Density-matrix bounds for singlet HSP as the P–S bond stretches, (8e, 7o)

The model geometry, chosen for the singlet, is Cs, with these bond lengths in Å: P–S 1.98; S–H 1.38. Angle: H–S–P 107°. From there P–S is set to r = 1.7, 1.98, 2.4, 2.9, 3.4, 4 and 4.9 Å, the pieces moving rigidly. At each point H is the Coulomb Hamiltonian of 8 electrons in the 7 natural orbitals of a ¹A′ CASSCF/cc-pVDZ solution, with 12 inner orbitals (10 a′, 2 a″) kept full. This finite model is defined by its integrals in double precision, and its lower bounds say nothing about the continuum.

Orbitals at 1.98 Å (Cs labels; main atomic weights):
1 (a′): σ(P–S, S–H); S 3s 48%, P 3p 47%
2 (a′): σ(P–S, S–H); S 3p 65%, P 3p 17%
3 (a′): σ(P–S, S–H); S 3p 51%, H 1s 28%
4 (a″): π(P–S); S 3p 79%, P 3p 20%
5 (a″): π*(P–S); P 3p 66%, S 3p 19%, non-valence 15%
6 (a′): σ*(S–H); H 1s 49%, S 3p 40%
7 (a′): σ*(P–S); P 3p 43%, S 3p 26%, non-valence 14%

E(r) is H's lowest singlet eigenvalue, in millihartree (mEh) from −738.795 hartree. The correlation energy will mean its depth below the restricted Hartree–Fock solution of H that is reached from Φ, the closed-shell determinant of these orbitals with most weight in that state. How do the lower bounds hold up along this path, and do MP2 or coupled cluster fall below them?

Energy bounds are rounded outwards (lower ones down, upper ones up), and MP2, CCSD and CCSD(T) energies towards E. The bounds' gaps, and the percentages that follow, come from the printed numbers.

⟨H⟩ is linear in the one- and two-electron density matrices (the moments), so its minimum under conditions that every state obeys is a lower bound, here certified in interval arithmetic. The minimizing moments are called the optimum. With annihilators a, occupations n = a†a and their total N, ⟨B†B⟩ ≥ 0 for any linear combination B of monomials aa (D), a†a† (Q) or a†a (G). For aaa (T1) or a†aa (T2), the three-electron terms cancel in ⟨B†B + BB†⟩ ≥ 0. The moments are spin-invariant, and obey the sum rules ⟨X(N − 8)⟩ = ⟨XS_z⟩ = 0 for X = 1 or a†a.

Full CI gives the trial state Ψ (¹A′), which is numerically exact, so the gaps below are the lower bounds' own slack.
r | natural occupations | weight of Φ | correlation energy | E ≤
1.7 Å | 1.99 1.98 1.97 1.97 0.04 0.03 0.02 | 0.96 | 54.3 | 6.847
1.98 Å | 1.99 1.98 1.97 1.96 0.05 0.03 0.03 | 0.95 | 59.0 | −59.395
2.4 Å | 1.97 1.94 1.93 1.85 0.21 0.07 0.03 | 0.85 | 64.8 | −29.166
2.9 Å | 1.97 1.94 1.79 1.40 0.65 0.22 0.03 | 0.60 | 85.2 | 18.168
3.4 Å | 1.97 1.96 1.53 1.13 0.90 0.48 0.03 | 0.41 | 117 | 42.969
4 Å | 1.98 1.97 1.26 1.03 0.98 0.75 0.03 | 0.31 | 156 | 52.415
4.9 Å | 2.00 1.97 1.07 1.01 0.99 0.93 0.03 | 0.26 | 194 | 54.706

Lower bounds, with each gap as a share of the correlation energy:
r | DQ | DQG | DQG+T1 | DQG+T1+T2
1.7 Å | −148.9 (287%) | −0.45 (13%) | 4.36 (4.6%) | 6.718 (0.24%)
1.98 Å | −239.8 (306%) | −66.46 (12%) | −61.86 (4.2%) | −59.591 (0.33%)
2.4 Å | −588 (862%) | −37.87 (13%) | −32.47 (5.1%) | −29.793 (0.97%)
2.9 Å | −787 (945%) | 11.02 (8.4%) | 15.85 (2.7%) | 17.822 (0.41%)
3.4 Å | −915 (819%) | 38.42 (3.9%) | 41.951 (0.87%) | 42.819 (0.13%)
4 Å | −1039 (700%) | 49.30 (2.0%) | 52.002 (0.26%) | 52.344 (0.046%)
4.9 Å | −1169 (631%) | 52.830 (0.97%) | 54.517 (0.097%) | 54.689 (0.0088%)
mean seconds | 0.05 | 0.1 | 0.2 | 1.4

Next is the DQG optimum, uncertified. An eigenvalue is the least value of a condition's mean square over B with coefficients of norm 1 (– if above −10⁻⁵). At 2.4 Å, 2.9 Å, 3.4 Å, 4 Å and 4.9 Å another singlet is so close that the optimum may resemble a mixture of states.
r | DQG gap | largest difference from Ψ's occupations | T1 eigenvalue | T2 eigenvalue | gap closed by T1
1.7 Å | 7.297 | 0.013 | −0.0064 | −0.011 | 66%
1.98 Å | 7.065 | 0.013 | −0.0058 | −0.0095 | 65%
2.4 Å | 8.704 | 0.039 | −0.012 | −0.017 | 62%
2.9 Å | 7.148 | 0.073 | −0.037 | −0.046 | 68%
3.4 Å | 4.549 | 0.13 | −0.093 | −0.12 | 78%
4 Å | 3.115 | 0.21 | −0.14 | −0.18 | 87%
4.9 Å | 1.876 | 0.024 | −0.087 | −0.097 | 90%

At 1.98 Å, Ψ has the leading weights |2222000⟩ 0.949, |2220200⟩ 0.013, |2211101⟩ 0.0058 (digits are occupations of that point's natural orbitals, in order). The DQG optimum violates T1, for example on orbitals 1, 2, 3 [σ(P–S, S–H)], 6 [σ*(S–H)] and 7 [σ*(P–S)]. Take B₁ = a₇↑a₃↑a₁↑ and B₂ = a₆↑a₃↑a₂↑ (braces are anticommutators).
rounded mean of | Ψ | DQG
{B₁†, B₁} = n₁↑n₃↑n₇↑ + (1−n₁↑)(1−n₃↑)(1−n₇↑) = 1 − n₁↑ − n₃↑ − n₇↑ + n₁↑n₃↑ + n₁↑n₇↑ + n₃↑n₇↑ | 0.0065 | 0.0046
{B₂†, B₂} = n₂↑n₃↑n₆↑ + (1−n₂↑)(1−n₃↑)(1−n₆↑) | 0.0019 | −0.0005
{B₁†, B₂} = [n₃↑ + (1−n₃↑)]a†₁↑a†₇↑a₆↑a₂↑ = a†₁↑a†₇↑a₆↑a₂↑ | −0.0026 | −0.0039
The last column's −0.0005 for B₂ is already impossible, and the cross term makes it worse. For B = B₁ + B₂, ⟨B†B + BB†⟩ = 0.0046 − 0.0005 − 2×0.0039 = −0.0037, against 0.0032 in Ψ. Alone, this 2×2 block gives E ≥ −65.98, closing 6.8% of the gap.

That optimum also violates T2, for example on orbitals 3 [σ(P–S, S–H)], 4 [π(P–S)], 5 [π*(P–S)], 6 [σ*(S–H)] and 7 [σ*(P–S)]. Take B₁ = a†₅↓a₇↑a₆↓ and B₂ = a†₄↓a₆↓a₃↑.
rounded mean of | Ψ | DQG
{B₁†, B₁} = (1−n₅↓)n₆↓n₇↑ + n₅↓(1−n₆↓)(1−n₇↑) = n₅↓ − n₅↓n₆↓ − n₅↓n₇↑ + n₆↓n₇↑ | 0.0196 | 0.0224
{B₂†, B₂} = n₃↑(1−n₄↓)n₆↓ + (1−n₃↑)n₄↓(1−n₆↓) | 0.0048 | 0.0009
{B₁†, B₂} = −[n₆↓ + (1−n₆↓)]a†₄↓a†₇↑a₅↓a₃↑ = −a†₄↓a†₇↑a₅↓a₃↑ | 0.0069 | 0.0084
In the last column the cross term's size exceeds the Cauchy–Schwarz limit √(0.0224×0.0009) = 0.0045. For B = B₁ − 2B₂, ⟨B†B + BB†⟩ = 0.0224 + 4×0.0009 − 4×0.0084 = −0.0076, against 0.0112 in Ψ. Alone, this 2×2 block gives E ≥ −66.40, closing 0.8% of the gap.

At 2.4 Å, where the DQG gap is largest in mEh, Ψ has the leading weights |2222000⟩ 0.853, |2220200⟩ 0.069, |2112110⟩ 0.025. The DQG optimum violates T1, for example on orbitals 1 [σ(S–H)], 2 [π(P–S)] and 7 [σ*(S–H)]. For B = a₇↑a₂↓a₁↑, {B†, B} = n₁↑n₂↓n₇↑ + (1−n₁↑)(1−n₂↓)(1−n₇↑) = 1 − n₁↑ − n₂↓ − n₇↑ + n₁↑n₂↓ + n₁↑n₇↑ + n₂↓n₇↑ has the mean 0.002 in Ψ, but −0.003 in that optimum. Alone, this inequality gives E ≥ −37.59, closing 3.2% of the gap.

That optimum also violates T2, for example on orbitals 2 [π(P–S)], 3 [σ(P–S)], 5 [π*(P–S)] and 6 [σ*(P–S)]. Take B₁ = a†₃↓a₆↑a₂↑ and B₂ = a†₆↓a₆↑a₅↑.
rounded mean of | Ψ | DQG
{B₁†, B₁} = n₂↑(1−n₃↓)n₆↑ + (1−n₂↑)n₃↓(1−n₆↑) = n₃↓ − n₂↑n₃↓ + n₂↑n₆↑ − n₃↓n₆↑ | 0.030 | 0.039
{B₂†, B₂} = n₅↑n₆↑(1−n₆↓) + (1−n₅↑)(1−n₆↑)n₆↓ | 0.013 | 0.006
{B₁†, B₂} = [n₆↑ + (1−n₆↑)]a†₂↑a†₆↓a₅↑a₃↓ = a†₂↑a†₆↓a₅↑a₃↓ | 0.017 | 0.021
In the last column the cross term's size exceeds the Cauchy–Schwarz limit √(0.039×0.006) = 0.015. For B = B₁ − 2B₂, ⟨B†B + BB†⟩ = 0.039 + 4×0.006 − 4×0.021 = −0.021, against 0.014 in Ψ. Alone, this 2×2 block gives E ≥ −37.74, closing 1.5% of the gap.

At 4.9 Å, Ψ has the leading weights |2222000⟩ 0.264, |2220200⟩ 0.261, |2202020⟩ 0.230. The DQG optimum violates T1, for example on orbitals 3 [σ(P–S)], 4 [P 3p], 5 [P 3pπ] and 6 [σ*(P–S)]. Take B₁ = a₅↑a₄↓a₃↑ and B₂ = a₆↓a₅↑a₄↑.
rounded mean of | Ψ | DQG
{B₁†, B₁} = n₃↑n₄↓n₅↑ + (1−n₃↑)(1−n₄↓)(1−n₅↑) = 1 − n₃↑ − n₄↓ − n₅↑ + n₃↑n₄↓ + n₃↑n₅↑ + n₄↓n₅↑ | 0.001 | 0.062
{B₂†, B₂} = n₄↑n₅↑n₆↓ + (1−n₄↑)(1−n₅↑)(1−n₆↓) | 0.000 | 0.008
{B₁†, B₂} = −[n₅↑ + (1−n₅↑)]a†₃↑a†₄↓a₆↓a₄↑ = −a†₃↑a†₄↓a₆↓a₄↑ | −0.001 | 0.075
For B = B₁ − B₂, the last column gives ⟨B†B + BB†⟩ = 0.062 + 0.008 − 2×0.075 = −0.080, against 0.003 in Ψ. Alone, this 2×2 block gains next to nothing.

MP2, CCSD (iterated from the CISD amplitudes) and CCSD(T) are floating-point values for the same H, on the restricted Hartree–Fock solution that Φ relaxes to. A – means that the method was not run, the reference being too poor, or did not converge. A ? means that the printed bounds do not decide. Unmarked values lie above E.
r | HOMO–LUMO gap (hartree) | MP2 | CCSD | CCSD(T)
1.7 Å | 0.55 | 20.5 | 7.28 | 7.000
1.98 Å | 0.53 | −44.5 | −58.64 | −59.15
2.4 Å | 0.31 | −2.4 | −25.1 | −27.88
2.9 Å | 0.30 | 63.8 | 22.9 | 21.2
3.4 Å | 0.25 | 108.1 | 44.32 | 43.93
4 Å | 0.18 | 132.0 | 52.514 | 52.347 ?
4.9 Å | 0.12 | 126.0 | – | –
None of the values shown falls below a lower bound.

One point's lower bound and another's upper bound enclose E(4.9 Å) − E(1.98 Å), which the trial energies put at 114.101.
conditions | at least | at most | width over that
DQG | 52.830 − (−59.395) = 112.225 | 54.706 − (−66.46) = 121.166 | 7.8%
DQG+T1 | 54.517 − (−59.395) = 113.912 | 54.706 − (−61.86) = 116.566 | 2.3%
DQG+T1+T2 | 54.689 − (−59.395) = 114.084 | 54.706 − (−59.591) = 114.297 | 0.19%
DQG proves that 1.98 Å is the lowest of these points in this orbital space, whereas DQ cannot rule out 1.7 Å, 2.4 Å, 2.9 Å, 3.4 Å, 4 Å or 4.9 Å.